Choosing moments to bound the energy of a 12-site piece of the triangular lattice in the Hubbard model

The sites, with one orbital each, lie on a triangular grid:

     1
   2   3   4       5
 6       7   8   9  10
              11  12

The 18 nearest-neighbour bonds are 1–2–3–4, 7–8–9–10, 11–12, 1–3, 2–6, 3–7, 4–7, 4–8, 5–9, 5–10, 8–11, 9–11, 9–12 and 10–12. The Hamiltonian is H = −t Σ hᵢⱼ + U Σ nᵢ↑nᵢ↓, where hᵢⱼ = Σσ (c†ᵢσ cⱼσ + h.c.) hops along a bond. Here t = 1 and U = 4, so energies are in units of t.

E₀ is the lowest energy of this finite lattice model with six electrons. Which of 11 families of constraints raise a lower bound on it most cheaply?

Bounds are rounded outwards (lower ones down, upper ones up). Unless stated otherwise, gaps and percentages come from the printed numbers.

The one-electron levels are −3.392, −2.726, −1.688, −0.767, −0.252, 0.135, 1 (twice), 1.369, 1.520, 1.641 and 2.160, so six free electrons close a shell below a gap of 0.921, at a total of −15.61. With the interaction, the best determinant found, which breaks spin symmetry with |n↑ − n↓| up to 0.29, gives E₀ ≤ −12.41213, and a Lanczos vector of spin 0 over 48,400 determinants gives E₀ ≤ −13.36476. Their difference, 0.95263, serves as the correlation energy.

A ground state makes the matrix ⟨A†B⟩ positive semidefinite for A, B in any list of operators, and has ⟨A†(Σnᵢ − 6)⟩ = 0, so the least ⟨H⟩ under these conditions is a lower bound. The first list has 1, cᵢσ, nᵢ, nᵢ↑nᵢ↓, cᵢ↑cᵢ↓, the spins Sᵢ and their adjoints. Averaging over spin rotations and the symmetry (4↔7) leaves 413 unknown moments, and the bound is −15.61228, which up to rounding is no better than dropping the interaction. No state has the optimal moments found. They make site 2 empty, single and double with probabilities p₀ = 0.237, p₁ = 0.763 and p₂ = 0.000, for which Cauchy–Schwarz limits √(⟨h₁₂⟩² + ⟨h₂₃⟩² + ⟨h₂₆⟩²) to √(8p₁)(√p₀ + √p₂) = 1.20, yet they have √(1.253² + 1.089² + 0.786²) = 1.84.

At site 2 the equations of motion are
  [c₂↑, H] = −c₁↑ − c₃↑ − c₆↑ + 4n₂↓c₂↑,
  [n₂↓c₂↑, H] = 4n₂↓c₂↑ − (n₂↓c₁↑ − S⁻₂c₁↓ + c†₁↓c₂↑c₂↓) − (n₂↓c₃↑ − S⁻₂c₃↓ + c†₃↓c₂↑c₂↓) − (n₂↓c₆↑ − S⁻₂c₆↓ + c†₆↓c₂↑c₂↓).
They suggest some of these 11 candidates, each taken together with adjoints, spin-rotated images and i ↔ j:
- Hubbard operators: nᵢ↓cᵢ↑ on the 12 sites
- hops: Σσ c†ᵢσ cⱼσ on the 18 bonds
- triplet pairs: cᵢ↑cⱼ↑ on the 18 bonds
- spin-dressed electrons: Sᶻᵢcⱼ↑ + S⁻ᵢcⱼ↓ on the 18 bonds
- charge-dressed electrons: nᵢcⱼ↑ on the 18 bonds
- pair-dressed holes: c†ⱼ↓cᵢ↑cᵢ↓ on the 18 bonds
- assisted hops: Σσ (nᵢ,−σ − ½)c†ᵢσ cⱼσ on the 18 bonds
- spin-dressed Hubbard operators: Sᶻᵢ(nⱼ↓ − ½)cⱼ↑ + S⁻ᵢ(nⱼ↑ − ½)cⱼ↓ on the 18 bonds
- distant spin dressings: Sᶻᵢcₖ↑ + S⁻ᵢcₖ↓ on the 17 pairs i, k two bonds apart
- distant pair dressings: c†ₖ↓cᵢ↑cᵢ↓ on the 17 pairs i, k two bonds apart
- two-site density matrices: ρ ⪰ 0 on the 18 bonds

Each round tries every candidate left. The table gives the share of the remaining gap that it closes, and in brackets the moments that it adds. Of those that close at least 2% and a third of the round's largest share, the best per added moment is kept. A row ends when its family is kept, and too large means over 3500 moments. We stop after five rounds. Figures for sets whose bounds aren't printed use unrounded values.

candidate | round 1 | round 2 | round 3 | round 4 | round 5
Hubbard operators | 74% (167)
hops | 11% (558) | 0% (527) | 13% (489) | 4% (489) | 6% (444)
triplet pairs | 0% (110) | 0% (110) | 0% (110) | 0% (110) | 0% (110)
spin-dressed electrons | 0% (762) | 71% (963)
charge-dressed electrons | 5% (744) | 59% (945) | 49% (1581) | 32% (1581) | too large
pair-dressed holes | 63% (713) | 25% (966) | 21% (1600) | 29% (1600) | too large
assisted hops | 36% (1588) | 27% (1528) | 25% (1492) | 1% (1492) | too large
spin-dressed Hubbard operators | 0% (826) | 47% (963) | 41% (1551) | 27% (1551) | too large
distant spin dressings | 0% (606) | 44% (803) | 49% (1416) | 45% (1416)
distant pair dressings | 7% (570) | 19% (786) | 8% (1413) | 8% (1413) | too large
two-site density matrices | 23% (47) | 13% (0) | 25% (0)

round | added | moments | largest block | seconds for the kept set | E₀ ≥ | gap/correlation energy
1 | Hubbard operators | 580 | 22 | 0.2 | −13.95131 | 62%
2 | spin-dressed electrons | 1543 | 53 | 1.7 | −13.53364 | 18%
3 | two-site density matrices | 1543 | 53 | 2.7 | −13.49206 | 13%
4 | distant spin dressings | 2959 | 79 | 15 | −13.43420 | 7.3%
5 | hops | 3403 | 79 | 19 | −13.43032 | 6.9%

The spin-dressed electrons work together with the Hubbard operators: they raise the bound by under 0.001 in round 1, but by 0.41767 in round 2. Once the Hubbard operators are in, the gain from pair-dressed holes falls from 1.405 to 0.144. Leaving one family out of the final set multiplies its gap by 7.4 (Hubbard operators), 3.9 (spin-dressed electrons), 1.18 (two-site density matrices), 1.87 (distant spin dressings) and 1.06 (hops).

Here are some uncertified moments of the optima found, beside the symmetry-averaged trial state's. Spin correlations are left out where the energy needn't fix them yet.

moment | round 1 | round 2 | round 5 | trial state
⟨n₁⟩ | 0.446 | 0.505 | 0.515 | 0.531
⟨n₂⟩ | 0.626 | 0.636 | 0.650 | 0.657
⟨n₃⟩ | 0.570 | 0.597 | 0.595 | 0.591
⟨n₄⟩ | 0.517 | 0.549 | 0.555 | 0.563
⟨n₅⟩ | 0.434 | 0.360 | 0.344 | 0.332
⟨n₁↑n₁↓⟩ | 0.007 | 0.019 | 0.022 | 0.024
⟨n₂↑n₂↓⟩ | 0.015 | 0.044 | 0.050 | 0.054
⟨n₃↑n₃↓⟩ | 0.027 | 0.043 | 0.045 | 0.047
⟨n₄↑n₄↓⟩ | 0.016 | 0.030 | 0.034 | 0.037
⟨n₅↑n₅↓⟩ | 0.006 | 0.007 | 0.008 | 0.009
⟨h₁₂⟩ | 1.024 | 1.047 | 1.058 | 1.081
⟨h₁₃⟩ | 0.818 | 0.870 | 0.882 | 0.883
⟨h₂₃⟩ | 0.852 | 0.892 | 0.907 | 0.922
⟨h₂₆⟩ | 0.819 | 0.850 | 0.870 | 0.872
⟨h₃₄⟩ | 0.738 | 0.733 | 0.714 | 0.700
⟨S₁·S₂⟩ | – | −0.149 | −0.163 | −0.175
⟨S₁·S₃⟩ | – | −0.091 | −0.091 | −0.091
⟨S₂·S₃⟩ | – | −0.117 | −0.121 | −0.120
⟨S₂·S₆⟩ | – | −0.061 | −0.072 | −0.079

The mean occupations per one-electron orbital, each rounded on its own, are:

level | round 1 | round 2 | round 5 | trial state
−3.392 | 1.941 | 1.954 | 1.940 | 1.942
−2.726 | 1.873 | 1.926 | 1.919 | 1.923
−1.688 | 1.522 | 1.729 | 1.821 | 1.863
−0.767 | 0.582 | 0.186 | 0.100 | 0.044
−0.252 | 0.062 | 0.055 | 0.060 | 0.054
0.135 | 0.006 | 0.025 | 0.025 | 0.027
1.000 | 0.002 | 0.024 | 0.024 | 0.027
1.369 | 0.005 | 0.031 | 0.032 | 0.034
1.520 | 0.003 | 0.018 | 0.020 | 0.021
1.641 | 0.0003 | 0.013 | 0.015 | 0.017
2.160 | 0.003 | 0.014 | 0.020 | 0.021

With the multipliers checked in interval arithmetic, the families kept give −13.43032 ≤ E₀ ≤ −13.36476. For other values of U, here is the bracket with the first list and Hubbard operators, and the share of it that one more family closes. Families that would need 1800 moments or more in the original model are left out.

U | −8 | −2 | 1 | 2 | 8 | 16
E₀ ≤ | −28.904 | −17.652 | −14.863 | −14.257 | −12.336 | −11.459
E₀ ≥ | −29.779 | −17.887 | −14.930 | −14.479 | −13.492 | −13.194
hops | <0.1% | 0% | 0% | 0% | 0% | 0%
triplet pairs | 0% | 0% | 0% | 0% | 0% | 0%
spin-dressed electrons | 16% | 49% | 70% | 71% | 71% | 71%
charge-dressed electrons | 40% | 55% | 63% | 62% | 59% | 60%
pair-dressed holes | 23% | 29% | 35% | 31% | 18% | 10%
spin-dressed Hubbard operators | 14% | 20% | 44% | 44% | 52% | 59%
distant spin dressings | 9% | 35% | 52% | 51% | 31% | 18%
distant pair dressings | 12% | 28% | 29% | 25% | 10% | 4%
two-site density matrices | 11% | 18% | 18% | 16% | 9% | 7%